A donor at the centre of a square quantum well

An electron between hard walls at z = 0 and 2.5 has H = ½p² − 1/r, with r measured from z = 1.25 on the axis, in effective atomic units. In the continuum, enclose E, the second level with L_z = 0 that is even about the midplane, measured from (2/25)π².

Bounds are rounded outwards (lower ones down, upper ones up), with the costs Δ rounded down, and θ and the lowest K up. Percentages come from the printed bounds, and the one after “at most” is rounded up.

With ρ the distance in the plane, 1/r ≤ 1/ρ gives the two-dimensional level n = 3/2, E ≥ −2/9.

Subband n is sin(nπz/2.5). The next six subbands of even parity, 3, 5, 7, 9, 11 and 13, cost 8, 24, 48, 80, 120 and 168 times (2/25)π² more than the lowest, or at least Δ = 6.31, 18.9, 37.8, 63.1, 94.7 and 132. Hydrogen's ground state gives ⟨1/r⟩ ≤ √(2⟨K⟩) for the whole kinetic energy K. The ratio of that bound to K's excess over the threshold falls as K grows. So in the higher subbands it is greatest at their lowest K, about 7.11, where it's √14.22/6.31 ≤ θ = 0.6. So 0.4Δ is left after the attraction. Let V(ρ) be the elements of 1/r from the lowest subband, with V₁ the diagonal one. Keeping that subband alone, the planar well of depth V₁ bounds E from above. Completing a square with each higher subband's remaining cost gives the deeper well W = V₁ + ΣV²/(0.4Δ), which bounds it from below. The table shows three of the V. Its W sums five, unrounded, and charges the rest of the variance to the sixth Δ.
ρ | 1/ρ | V₁ | V to 3 | V to 5 | V to 7 | variance of 1/r | W | 0.95/ρ + 0.014
0.1 | 10.0 | 3.86 | −2.0 | 1.2 | −0.82 | 6.8 | 5.72 | 9.51
0.2 | 5.00 | 2.82 | −1.1 | 0.49 | −0.26 | 1.6 | 3.35 | 4.76
0.3 | 3.33 | 2.25 | −0.69 | 0.23 | −0.097 | 0.54 | 2.45 | 3.18
0.5 | 2.00 | 1.60 | −0.32 | 0.053 | −0.017 | 0.11 | 1.65 | 1.91
0.8 | 1.25 | 1.11 | −0.13 | 0.0033 | −0.0034 | 0.017 | 1.12 | 1.20
1 | 1.00 | 0.923 | −0.078 | −0.0022 | −0.0021 | 0.0061 | 0.925 | 0.964
2 | 0.500 | 0.488 | −0.013 | −0.0017 | −6.0e-4 | 1.7e-4 | 0.488 | 0.489
4 | 0.250 | 0.248 | −0.0018 | −3.1e-4 | −1.1e-4 | 3.3e-6 | 0.248 | 0.252
7 | 0.143 | 0.143 | −3.4e-4 | −6.2e-5 | −2.2e-5 | 1.2e-7 | 0.143 | 0.150
10 | 0.100 | 0.0999 | −1.2e-4 | −2.2e-5 | −7.5e-6 | 1.4e-8 | 0.0999 | 0.109
The last column is proved to exceed W, so E ≥ −0.014 − 0.95²/(2·1.5²) ≥ −0.215. The mean squared separation along z is 6.25·(1/12 − 0.5/π²) ≈ 0.204, so far out V₁ ≈ 1/ρ − 0.102/ρ³.

Fine staircases put V₁'s level between −0.1617 and −0.1608, so E ≤ −0.1608. All the V² add up to the variance of 1/r in the lowest subband, so W's sum can stop after a few terms, with the remainder charged to the next Δ:
terms | next Δ | lower | gap/binding | seconds
0 | 6.31 | −0.1858 | 16% | 0.7
1 | 18.9 | −0.1759 | 9.4% | 0.7
2 | 37.8 | −0.1744 | 8.5% | 0.7
3 | 63.1 | −0.1740 | 8.2% | 0.7
5 | 132 | −0.1737 | 8.0% | 0.7
So one subband misses at most 8.1% of the binding energy, which is taken at the upper bound. The staircases' own error is 7.0% of the last gap.

The one-subband state has ⟨ρ⟩ ≈ 4.75 and ⟨V₁⟩ ≈ 0.293, and ⟨V²⟩/Δ is 0.023/6.31 ≈ 0.0036 for 3, 0.0074/18.9 ≈ 3.9e-4 for 5, 0.0038/37.8 ≈ 1.0e-4 for 7, 0.0023/63.1 ≈ 3.6e-5 for 9 and 0.0015/94.7 ≈ 1.6e-5 for 11 (uncertified).

Scaling the whole geometry, with each E measured from its own subband:
width | θ | lower | upper | gap/binding
0.75 | 0.18 | −0.19152 | −0.19038 | 0.60%
1.5 | 0.36 | −0.17849 | −0.17476 | 2.1%
2 | 0.49 | −0.17427 | −0.16717 | 4.2%
2.5 | 0.6 | −0.1737 | −0.1608 | 8.0%
3 | 0.72 | −0.1806 | −0.1554 | 16%